Rydberg blockade on a 9×4 array, at detuning Δ = 1

36 atoms sit on a square grid of spacing 1:
  1  2  3  4
  5  6  7  8
  9 10 11 12
 13 14 15 16
 17 18 19 20
 21 22 23 24
 25 26 27 28
 29 30 31 32
 33 34 35 36
A radius of 2.1 blockades 153 pairs. No such pair may be doubly excited. In units of half the Rabi frequency, H = −Σ σˣᵢ − Δk on the allowed configurations, where k counts excited atoms and Δ = 1. Bound the lowest energy E₀.

Bounds, including those on Hψ/ψ, ⟨k⟩ and the cliques' levels, are rounded outwards (lower ones down, upper ones up). Widths come from the printed bounds.

Keeping the blockade only inside the cliques {1,2,3,6}, {4,7,8,12}, {5,9,10,13}, {11,14,15,16,19}, {17,18,21}, {20,23,24,28}, {22,25,26,27,30}, {29,33,34}, {31,32,35,36} enlarges the space, which can only lower the energy. Each clique is then a superatom whose drive grows as √size, with lowest level −(1 + √(1 + 4×5))/2 > −2.792, −(1 + √(1 + 4×4))/2 > −2.562 and −(1 + √(1 + 4×3))/2 > −2.303, so E₀ ≥ −2×2.792 − 5×2.562 − 2×2.303 = −23.

Off-diagonal elements are ≤ 0, so E₀ ≥ min Hψ/ψ for any ψ > 0 (Barta). The N(k) configurations with k excitations leave at most F(k) atoms free to be excited. Take ψ = 0.6ᵏ. Then Hψ/ψ (last column) is lowest for an excited set that leaves the most free:
k | N | such a set | its free atoms | F | −k/0.6 − k − 0.6F ≥
0 | 1 | {} | {1…36} | 36 | −21.6
1 | 36 | {1} | {4,7,8,10…36} | 30 | −20.67
2 | 477 | {1,4} | {10,11,13…36} | 26 | −20.94
3 | 2940 | {1,4,10} | {16,17,19…36} | 20 | −20
4 | 8875 | {1,4,10,16} | {17,21,22,23,25…36} | 16 | −20.27
5 | 12,740 | {1,4,10,16,17} | {23,26…36} | 12 | −20.54
6 | 7812 | {1,4,10,16,17,23} | {29,30,32…36} | 7 | −20.2
7 | 1646 | {1,4,10,16,17,23,29} | {32,35,36} | 3 | −20.47
8 | 88 | {1,4,10,16,17,23,29,32} | {} | 0 | −21.34
So this ψ gives E₀ ≥ −21.60. From above, ψ = 0.55ᵏ weights the rows by N×0.3025ᵏ ≈ 1, 10.9, 43.6, 81.4, 74.3, 32.3, 5.99, 0.382, 0.00617. The unrounded weights give ⟨k⟩ ≥ 3.359, so E₀ ≤ −(1 + 2/0.55)⟨k⟩ ≤ −15.57.

Now let ψ be any function of k. Barta gives E₀ ≥ −20.36 if every ratio r(k) = ψ(k+1)/ψ(k) has F(k)r(k) ≤ 20.36 − k − k/r(k−1). Rounding each down:
  r(0) = 20.36/36 → 0.5655
  r(1) = (20.36 − 1 − 1/0.5655)/30 → 0.5863
  r(2) = (20.36 − 2 − 2/0.5863)/26 → 0.5749
  r(3) = (20.36 − 3 − 3/0.5749)/20 → 0.607
  r(4) = (20.36 − 4 − 4/0.607)/16 → 0.6106
  r(5) = (20.36 − 5 − 5/0.6106)/12 → 0.5976
  r(6) = (20.36 − 6 − 6/0.5976)/7 → 0.6171
  r(7) = (20.36 − 7 − 7/0.6171)/3 → 0.6722
and finally 20.36 − 8 − 8/0.6722 ≈ 0.46 ≥ 0. This is a tridiagonal eigenproblem with squared off-diagonals (k+1)F(k) = 36, 60, 78, 80, 80, 72, 49, 24. Rayleigh's upper bound replaces F(k) by its mean (k+1)N(k+1)/N(k), giving 36, 2²×477/36 ≈ 53.0, 3²×2940/477 ≈ 55.5, 4²×8875/2940 ≈ 48.3, 5²×12740/8875 ≈ 35.9, 6²×7812/12740 ≈ 22.1, 7²×1646/7812 ≈ 10.3, 8²×88/1646 ≈ 3.42.

Or each excited atom brings its own factor:
atoms | neighbours | factor | true occupation ≈
1, 4, 33, 36 | 1: {2,3,5,6,9} | 0.72 | 0.32
2, 3, 34, 35 | 2: {1,3…7,10} | 0.57 | 0.06
5, 8, 29, 32 | 5: {1,2,6,7,9,10,13} | 0.67 | 0.11
9, 12, 25, 28 | 9: {1,5,6,10,11,13,14,17} | 0.62 | 0.06
13, 16, 21, 24 | 13: {5,9,10,14,15,17,18,21} | 0.64 | 0.12
17, 20 | 17: {9,13,14,18,19,21,22,25} | 0.66 | 0.18
6, 7, 30, 31 | 6: {1,2,3,5,7…11,14} | 0.5 | 0.04
10, 11, 26, 27 | 10: {2,5,6,7,9,11…15,18} | 0.47 | 0.11
14, 15, 22, 23 | 14: {6,9,10,11,13,15…19,22} | 0.6 | 0.06
18, 19 | 18: {10,13,14,15,17,19…23,26} | 0.26 | 0.03
Of the 34,615 configurations, none is worse than the first of these three:
  {3,5,12,14,23,25,32,34} excited, none free: −8 − 2/0.57 − 2/0.67 − 2/0.62 − 2/0.6 ≥ −21.053
  {1,8,10,17,20,26,32,33} excited, none free: −8 − 2/0.72 − 2/0.67 − 2/0.47 − 2/0.66 ≥ −21.049
  {3,5,12,14,21,24,31,33} excited, none free: −8 − 1/0.57 − 1/0.67 − 1/0.62 − 1/0.6 − 2/0.64 − 1/0.5 − 1/0.72 ≥ −21.041
So E₀ ≥ −21.053, against −21.60 with one factor.

Barta's and Rayleigh's bounds, each optimized separately, with parameters counted after symmetry and widths relative to the 8.1688 that driving provably gains below −8:
  ψ(k), from the two tridiagonal eigenvalues (8 parameters): [−20.3538, −15.6525], 58%
  a factor per excited atom (10 parameters, 0.2 s): [−21.0252, −15.9589], 62%
  × a function of k (17 parameters, 0.4 s): [−19.4052, −16.0037], 42%
  × a factor per free atom (27 parameters, 0.7 s): [−17.1397, −16.1395], 12%
  × pair factors at distance 2 in the blockade graph (82 parameters, 6 s): [−16.5717, −16.1514], 5.1%
  eigenvector (all 34,615 configurations, 0.2 s): [−16.1689, −16.1688]

Elsewhere ψ(k) gives [−7.11, −6.42] at Δ = −4, [−16.10, −12.70] at Δ = 0, [−25.50, −19.65] at Δ = 2 and [−161.21, −160.17] at Δ = 20. For large Δ the ends approach −8Δ − 24/Δ and −8Δ − 3.42/Δ.